Making a bootstrap see the offset charge of a loop of three Josephson junctions

Superconducting islands 1 and 2 and the ground, 0, are joined by the junctions 1–0 (area 0.5), 1–2 and 2–0 (two pairs at a time). A junction of the default area, 1, has capacitance C and Josephson energy 3, in units of e²/2C. H = 4(n − g)ᵀc⁻¹(n − g) + V, where c is the capacitance matrix in units of C, nⱼ = −i ∂/∂φⱼ counts Cooper pairs, with no cut-off, the offset charges are g = (0.5, 0.5), and
  V = −1.5 cos φ₁ − 3 cos(φ₁ − φ₂) − 3 cos 2φ₂.
Bound the ground energy E₀.

Bounds, including those on ε and the shift, are rounded outwards (lower ones down, upper ones up). Gaps and percentages come from the printed numbers.

Here c = [1.5, −1; −1, 2], so the charging energy at g = 0 is 4n₁² + 4n₁n₂ + 3n₂². With the offsets it is 4n₁² + 4n₁n₂ + 3n₂² − 6n₁ − 5n₂ + 2.75. With uⱼ = exp(iφⱼ), n − g has the same commutators as n, so squares alone can't prove more than the ground energy at g = 0. But charges are integers, which makes each of these products P nonnegative:
  n₁(n₁ − 1), n₂(n₂ − 1), (n₁ + n₂ − 1)(n₁ + n₂ − 2), (n₁ − n₂)(n₁ − n₂ − 1)

The bound that ignores the offset is min ε, where ε is the local energy of any exp F at g = 0. Take
  F = 0.25 cos φ₁ + 0.53 cos(φ₁ − φ₂) + 0.21 cos 2φ₂
  ∂₁F = −0.25 sin φ₁ − 0.53 sin(φ₁ − φ₂)
  ∂₂F = 0.53 sin(φ₁ − φ₂) − 0.42 sin 2φ₂
  ε = −0.81095 − 0.5 cos φ₁ − 0.265 cos φ₂ + 0.125 cos 2φ₁ − 0.2226 cos(φ₁ + φ₂) − 1.41 cos(φ₁ − φ₂) − 0.48 cos 2φ₂ + 0.265 cos(2φ₁ − φ₂) + 0.21 cos(φ₁ + 2φ₂) − 0.21 cos(φ₁ − 2φ₂) + 0.42135 cos(2φ₁ − 2φ₂) + 0.2226 cos(φ₁ − 3φ₂) + 0.2646 cos 4φ₂
A sum of squares proves ε ≥ −2.88, so E₀ ≥ −2.88. On the charge states (0, 0), (0, 1), (0, 2), (1, 0), (1, 1),
  H = [2.75, 0, −1.5, −0.75, 0; 0, 0.75, 0, −1.5, −0.75; −1.5, 0, 4.75, 0, −1.5; −0.75, −1.5, 0, 0.75, 0; 0, −0.75, −1.5, 0, 2.75],
and the vector (0.26, 1, 0.14, 1, 0.26) gives E₀ ≤ −0.94.

Level L imposes ⟨O†O⟩ ≥ 0 on products of up to L of V's exponentials, or up to L − 1 and one charge, and ⟨O†PO⟩ ≥ 0 on products of up to L − 1. The duals are checked exactly. The gap is the distance to the best upper bound, relative to the shift E₀(g) − E₀(0) ≈ 0.0577.

L | free moments | lower bound without P | with P | gap | seconds
1 | 23 | −2.954 | −2.954 | 19 | 0.03
2 | 138 | −1.97916 | −1.92304 | 0.78 | 0.6

A trial state with all |nⱼ| ≤ 15 gives E₀ ≤ −1.878. At g = 0, the last bound without P and a similar trial state put E₀(0) in [−1.97916, −1.93575], so the shift lies in [0.0127, 0.1012]. At level 2 the heaviest term with P is about 1.2 O†PO, with P = n₁(n₁ − 1) and O ≈ 1 − 0.1u₁ − 0.1u₁⁻¹ − 0.2u₁u₂⁻¹ − 0.2u₁⁻¹u₂, rounded to tenths and without any smaller terms.

kept at level 2 (selected cases) | lower bound | part of the full gain
no P | −1.97916 | 0%
only ⟨P⟩ ≥ 0 | −1.97916 | 0%
only single islands' P | −1.92304 | 100%
only P = n₁(n₁ − 1) | −1.92310 | 99.9%
only P = n₂(n₂ − 1) | −1.96341 | 28.1%
only P = (n₁ + n₂ − 1)(n₁ + n₂ − 2) | −1.97916 | 0%
everything | −1.92304 | 100%

The last optimum without P has ⟨n⟩ = g, and its least ⟨P⟩ is ⟨n₁(n₁ − 1)⟩ = 0.053, so ⟨P⟩ ≥ 0 by itself doesn't exclude it.

As the first offset varies, with the products P shifted to follow it:

g₁ | E₀, from level 2 and a trial state
0 | [−1.90, −1.76]
0.1 | [−1.91, −1.78]
0.2 | [−1.92, −1.81]
0.3 | [−1.924, −1.845]
0.4 | [−1.927, −1.869]